Proving the ground-state spin of a tetrahedron of two-orbital ions with nine electrons as the crystal field varies

The cluster has eight orbitals and nine electrons, with model parameters in eV:
- ions A, B, C and D: orbitals a and b at ε = 0, with b raised by 0.5; U = 2, J = 0.3
Each atom has Σ εᵢnᵢ + U Σ nᵢ↑nᵢ↓, plus Kanamori's (U − 5J/2)nᵢnⱼ − 2J Sᵢ·Sⱼ + J(c†ᵢ↑c†ᵢ↓cⱼ↓cⱼ↑ + h.c.) for each pair of its orbitals. The hopping −t Σσ (c†ᵢσ cⱼσ + h.c.) has t = 1.4 for A(a)–B(a), B(a)–C(a), C(a)–D(a), A(a)–D(a), A(a)–C(a) and B(a)–D(a); t = 0.7 for A(b)–B(b), B(b)–C(b), C(b)–D(b), A(b)–D(b), A(b)–C(b) and B(b)–D(b).

Let H(λ) be this Hamiltonian with λ eV added to the levels of A(a), B(a), C(a) and D(a). E(S) is the finite model's lowest energy with nine electrons and total spin S. Which spin is lowest at each point of 0 ≤ λ ≤ 1.5?

Lower bounds are rounded down, intervals where the spin is proved are rounded inwards, and those that contain a crossing outwards. Percentages come from the printed intervals.

Values on a grid prove nothing in between, but each E is a minimum of functions linear in λ, and so is concave. It therefore lies above the chord through any two lower bounds, between their points, and below the straight line ⟨H(λ)⟩ of any one trial state, whose slope is that state's occupation of the raised orbitals. The lower bounds below come from verified Cholesky factorizations (the numbers of multiplets are 2352 for S = 1/2 and 1344 for S = 3/2; 9.5 s in all), and the lines from the lowest state at each point, rounded upwards.

λ | E(1/2) ≥ | line above E(1/2) | E(3/2) ≥ | line above E(3/2) | other spins ≥
0 | 4.2496 | 4.2497 + 4.0109λ | 4.0586 | 4.0587 + 4.0203λ | 4.0763
0.5 | 6.0424 | 4.9875 + 2.1099λ | 5.9880 | 4.4601 + 3.0561λ | 6.0782
0.557 | 6.1620 | 4.9976 + 2.0907λ | 6.1619 | 4.4649 + 3.047λ | 6.3063
1.5 | 8.0859 | 5.0581 + 2.0186λ | 9.0106 | 4.4959 + 3.0099λ | 10.0800

The lines above E(3/2) from λ = 0 and 0.5 meet at λ ≈ 0.4163, at a height of 5.7324. The nearest rival chord, under E(1/2), is at 5.7423 there and clears both ends too, so S = 3/2 on that whole interval. Between λ = 1.5 and 0.557, the chord under E(3/2) minus the line 5.0581 + 2.0186λ above E(1/2) goes from 0.9246 to −0.0205602, which gives S = 1/2 from 1.5 down to 0.578. The points were chosen one at a time, each near the middle of a long stretch that was still open. Using every interval's chords and the lines from its two ends, they decide this much:

point added | proved | share of the range left open
0 and 1.5 | S = 3/2 on (0, 0.13); S = 1/2 on (0.78, 1.5) | 43%
0.5 | S = 3/2 on (0, 0.553); S = 1/2 on (0.56, 1.5) | 0.47%
0.557 | S = 3/2 on (0, 0.55691); S = 1/2 on (0.55724, 1.5) | 0.022%

The quartet and the doublet cross somewhere in 0.55691 ≤ λ ≤ 0.55724. At λ = 0.557 their lines' slopes are 3.047 and 2.0907, so raising λ favours the doublet.